A sum of squares for a Kitaev–Γ model on two triangles that share a side

Each site has a spin ½ with Pauli matrices X, Y, Z, and a string is a product of these. Enclose the lowest eigenvalue E₀ of
  (a) H = Z₁Z₂ + X₁X₃ + Y₂Y₃ + X₂X₄ + Z₃Z₄ + X₁Y₂ + Y₁X₂ + Y₁Z₃ + Z₁Y₃ + X₂Z₃ + Z₂X₃ + Y₂Z₄ + Z₂Y₄ + X₃Y₄ + Y₃X₄
  (b) H = −Z₁Z₂ − X₁X₃ + Y₂Y₃ − X₂X₄ − Z₃Z₄ + 2X₁Y₂ + 2Y₁X₂ + 2Y₁Z₃ + 2Z₁Y₃ + 2X₂Z₃ + 2Z₂X₃ + 2Y₂Z₄ + 2Z₂Y₄ + 2X₃Y₄ + 2Y₃X₄

Bounds are rounded outwards (lower ones down, upper ones up). Unless stated otherwise, percentages come from the rounded numbers as printed.

(a) Giving each term its own lowest eigenvalue, E₀ ≥ −15. The aim is to write the energy as a constant plus squares A†A, whose means cannot be negative. H is unchanged by the site permutation (1 4)(2 3). Average the ground state over the group that this generates, and write ≃ between operators that then have equal means. Then H ≃ 2Z₁Z₂ + 2X₁X₃ + Y₂Y₃ + 2X₁Y₂ + 2Y₁X₂ + 2Y₁Z₃ + 2Z₁Y₃ + 2Z₂X₃. In A†A, two strings with real coefficients leave a cross term only if they commute, and a relative factor i reverses that. Take
  A₁ = 10 + 3Z₁Z₂ + 3X₁X₃ + 6X₁Y₂ + 5Y₁X₂ + 5Y₁Z₃ + 6Z₁Y₃ + 4X₂Z₃ + 2Z₂X₃ + iX₁X₂X₃ − iY₁Y₂X₃ − iZ₁Z₂Z₃ − iZ₁Y₂Z₃ + iX₁X₂Y₃ + iY₁Z₂Y₃
    A₁†A₁ = 266 + 130Z₁Z₂ + 130X₁X₃ + 156X₁Y₂ + 160Y₁X₂ + 160Y₁Z₃ + 156Z₁Y₃ + 120X₂Z₃ + 84Z₂X₃ + 48Z₂Y₃ + 34Z₁X₃ + 48Y₂X₃ + 34X₁Z₂ + 36Y₂Y₃ ≃ 266 + 130Z₁Z₂ + 130X₁X₃ + 156X₁Y₂ + 160Y₁X₂ + 160Y₁Z₃ + 156Z₁Y₃ + 204Z₂X₃ + 48Y₂Z₃ + 34Z₁X₃ + 48Y₂X₃ + 34X₁Z₂ + 36Y₂Y₃
  A₂ = 6Z₂ − 4Y₃ + 6X₂ + 8iX₂X₃ + 5iX₁Z₃ − 3iZ₁Z₃ − 8iZ₂Z₃ + 3iX₃X₄ − 5iX₃Z₄
    A₂†A₂ = 284 − 48Z₂Y₃ − 96Y₂X₃ − 48X₂Y₃ − 64X₂Z₃ + 40X₁X₃ − 24Z₁X₃ − 64Z₂X₃ − 24Z₃X₄ + 40Z₃Z₄ − 96Y₂Z₃ + 128Y₂Y₃ + 48X₂X₄ − 80X₂Z₄ − 80X₁Z₂ + 48Z₁Z₂ ≃ 284 − 144Y₂Z₃ − 144Y₂X₃ − 128Z₂X₃ + 88X₁X₃ − 104Z₁X₃ − 104X₁Z₂ + 88Z₁Z₂ + 128Y₂Y₃
Let W = 3A₁†A₁ + A₂†A₂, and compare it with the energy term by term:
operator | coefficient in W | in 240H
Z₁Z₂ | 3·130 + 88 = 478 | 480
X₁X₃ | 3·130 + 88 = 478 | 480
Y₂Y₃ | 3·36 + 128 = 236 | 240
X₁Y₂ | 3·156 = 468 | 480
Y₁X₂ | 3·160 = 480 | 480
Y₁Z₃ | 3·160 = 480 | 480
Z₁Y₃ | 3·156 = 468 | 480
Z₂X₃ | 3·204 − 128 = 484 | 480
Y₂Z₃ | 3·48 − 144 = 0 | 0
Z₁X₃ | 3·34 − 104 = −2 | 0
Y₂X₃ | 3·48 − 144 = 0 | 0
X₁Z₂ | 3·34 − 104 = −2 | 0
1 | 3·266 + 284 = 1082 | 0
So 240H ≃ W − 1082 + 2Z₁Z₂ + 2X₁X₃ + 4Y₂Y₃ + 12X₁Y₂ + 12Z₁Y₃ − 4Z₂X₃ + 2Z₁X₃ + 2X₁Z₂. As ⟨W⟩ ≥ 0 and no string's mean exceeds 1 in size, E₀ ≥ (−1082 − 2 − 2 − 4 − 12 − 12 − 4 − 2 − 2)/240 = −4.675.

For an upper bound, take these blocks side by side (unnormalized, with Z = 1 on ↑):
  (2 + 4i)|↑↑⟩ − 7|↑↓⟩ + (−1 − 2i)|↓↑⟩ + 3|↓↓⟩ on sites 1 and 2, with ⟨X₁⟩ = −62/83, ⟨Y₁⟩ = 0, ⟨Z₁⟩ = 55/83, ⟨X₂⟩ = −34/83, ⟨Y₂⟩ = 68/83, ⟨Z₂⟩ = −33/83, ⟨X₁Y₂⟩ = −52/83, ⟨Y₁X₂⟩ = 4/83, ⟨Z₁Z₂⟩ = −25/83
  3|↑↑⟩ + 7|↑↓⟩ + (1 − 2i)|↓↑⟩ + (2 − 4i)|↓↓⟩ on sites 3 and 4, with ⟨X₃⟩ = 34/83, ⟨Y₃⟩ = −68/83, ⟨Z₃⟩ = 33/83, ⟨X₄⟩ = 62/83, ⟨Y₄⟩ = 0, ⟨Z₄⟩ = −55/83, ⟨X₃Y₄⟩ = 4/83, ⟨Y₃X₄⟩ = −52/83, ⟨Z₃Z₄⟩ = −25/83
A term's mean is the product of its parts' means in the blocks. This gives ⟨H⟩ = −25/83 + (−62/83)·(34/83) + (68/83)·(−68/83) + (−34/83)·(62/83) − 25/83 − 52/83 + 4/83 + (55/83)·(−68/83) + (−34/83)·(33/83) + (−33/83)·(34/83) + (68/83)·(−55/83) + 4/83 − 52/83 ≤ −4.4537.

Hence −4.675 ≤ E₀ ≤ −4.4537, a gap of 5.0% of the trial energy's depth below the spectrum's mean (at 0). Numerically (uncertified) E₀ ≈ −4.5050, so the lower bound has 77% of the slack. Of the unrounded lower bound's slack in the ground state, in shares rounded to add up, the squares in turn hold 11%, 32%, and the leftover terms 57%.

(b) Term by term, E₀ ≥ −25. Average as before. Then H ≃ −2Z₁Z₂ − 2X₁X₃ + Y₂Y₃ + 4X₁Y₂ + 4Y₁X₂ + 4Y₁Z₃ + 4Z₁Y₃ + 4Z₂X₃. Take
  A₁ = 3X₂ − 4iX₂X₃ + 3iY₂X₃ − 9iZ₁Z₃ + 9iZ₂Z₃ − 6iY₁Y₃ + 3iZ₃Y₄
    A₁†A₁ = 241 − 18Z₂X₃ + 54Y₂Z₃ + 72Y₂Y₃ + 54X₂Y₃ − 162Z₁Z₂ − 108X₁X₃ − 54Z₁Y₄ + 54Z₂Y₄ ≃ 241 − 18Z₂X₃ + 54Y₂Z₃ + 72Y₂Y₃ + 54Y₂X₃ − 162Z₁Z₂ − 108X₁X₃ − 54Y₁Z₄ + 54Y₁Z₃
  A₂ = 6 + 2X₁Y₂ + 4Y₁X₂ + 3Y₁Z₃ + 2Z₁Y₃ + 4X₂Z₃
    A₂² = 85 + 24X₁Y₂ + 72Y₁X₂ + 68Y₁Z₃ + 24Z₁Y₃ + 72X₂Z₃ + 16Z₁Z₂ + 12X₁X₃ ≃ 85 + 24X₁Y₂ + 72Y₁X₂ + 68Y₁Z₃ + 24Z₁Y₃ + 72Z₂X₃ + 16Z₁Z₂ + 12X₁X₃
  A₃ = 3Z₁ + 9Y₄ + 5iY₂X₄ + iX₂Z₄ − 6iY₃Z₄
    A₃†A₃ = 152 + 54Z₁Y₄ + 90Y₂Z₄ − 18X₂X₄ + 108Y₃X₄ − 10Z₂Y₄ − 12X₂Y₃ ≃ 152 + 54Y₁Z₄ + 90Z₁Y₃ − 18X₁X₃ + 108X₁Y₂ − 10Y₁Z₃ − 12Y₂X₃
  A₄ = 5X₁X₂ + 3Y₁Y₂ − 7Y₁X₃ − 5X₂X₃ + 9X₁Z₃ + 6Y₂Z₃
    A₄² = 225 − 30Z₁Z₂ − 50X₁X₃ + 90X₂Z₃ − 42Y₂X₃ + 36Y₁Z₃ + 70Y₁X₂ + 126Z₁Y₃ − 60Z₂Y₃ + 108X₁Y₂ ≃ 225 − 30Z₁Z₂ − 50X₁X₃ + 90Z₂X₃ − 42Y₂X₃ + 36Y₁Z₃ + 70Y₁X₂ + 126Z₁Y₃ − 60Y₂Z₃ + 108X₁Y₂
Let W = A₁†A₁ + 3A₂² + A₃†A₃ + A₄²:
operator | in W | in 72H
Z₁Z₂ | −162 + 3·16 − 30 = −144 | −144
X₁X₃ | −108 + 3·12 − 18 − 50 = −140 | −144
Y₂Y₃ | 72 | 72
X₁Y₂ | 3·24 + 108 + 108 = 288 | 288
Y₁X₂ | 3·72 + 70 = 286 | 288
Y₁Z₃ | 54 + 3·68 − 10 + 36 = 284 | 288
Z₁Y₃ | 3·24 + 90 + 126 = 288 | 288
Z₂X₃ | −18 + 3·72 + 90 = 288 | 288
Y₂Z₃ | 54 − 60 = −6 | 0
Y₂X₃ | 54 − 12 − 42 = 0 | 0
Y₁Z₄ | −54 + 54 = 0 | 0
1 | 241 + 3·85 + 152 + 225 = 873 | 0
So 72H ≃ W − 873 − 4X₁X₃ + 2Y₁X₂ + 4Y₁Z₃ + 6Y₂Z₃. Thus E₀ ≥ (−873 − 4 − 2 − 4 − 6)/72 = −889/72 ≥ −12.3473.

For an upper bound, start from the state with Y₁X₂ = X₁Y₂ = Y₃X₄ = X₃Y₄ = −1. With c = cos θ and s = sin θ, U = exp(iθG/2) has U†PU = cP + i·sPG if P anticommutes with G. Apply U in turn for
  G = Y₂X₃X₄, c₁ = 24/25, s₁ = −7/25
  G = Y₁Y₂Y₃, c₂ = 24/25, s₂ = 7/25
  G = X₁Z₃X₄, c₃ = 24/25, s₃ = −7/25
  G = X₁Z₂X₄, c₄ = 24/25, s₄ = −7/25
Only products of the fixed strings have nonzero means in the starting state, so ⟨Z₁Z₂⟩ = c₁c₃c₄ = 13824/15625, ⟨X₁X₃⟩ = −c₁s₃ = 168/625, ⟨Y₂Y₃⟩ = ⟨X₂Z₃⟩ = ⟨Z₂X₃⟩ = 0, ⟨X₂X₄⟩ = −c₂s₄ = 168/625, ⟨Z₃Z₄⟩ = c₂c₃c₄ = 13824/15625, ⟨X₁Y₂⟩ = −c₂c₄ = −576/625, ⟨Y₁X₂⟩ = −c₁c₂c₃ = −13824/15625, ⟨Y₁Z₃⟩ = c₁s₂s₃c₄ = −28224/390625, ⟨Z₁Y₃⟩ = −s₂c₄ = −168/625, ⟨Y₂Z₄⟩ = s₁c₃ = −168/625, ⟨Z₂Y₄⟩ = −s₁c₂c₃s₄ = −28224/390625, ⟨X₃Y₄⟩ = −c₁c₂c₄ = −13824/15625, ⟨Y₃X₄⟩ = −c₁c₃ = −576/625. This gives ⟨H⟩ = −13824/15625 − 168/625 − 168/625 − 13824/15625 + 2·(−576/625) + 2·(−13824/15625) + 2·(−28224/390625) + 2·(−168/625) + 2·(−168/625) + 2·(−28224/390625) + 2·(−13824/15625) + 2·(−576/625) ≤ −10.8966.

Hence −12.3473 ≤ E₀ ≤ −10.8966, a gap of 13% of the trial energy's depth below the spectrum's mean (at 0). Numerically E₀ ≈ −11.7648, so the upper bound has 60% of the slack. The squares hold 26%, 15%, 29%, 9%, and the leftover terms 21%.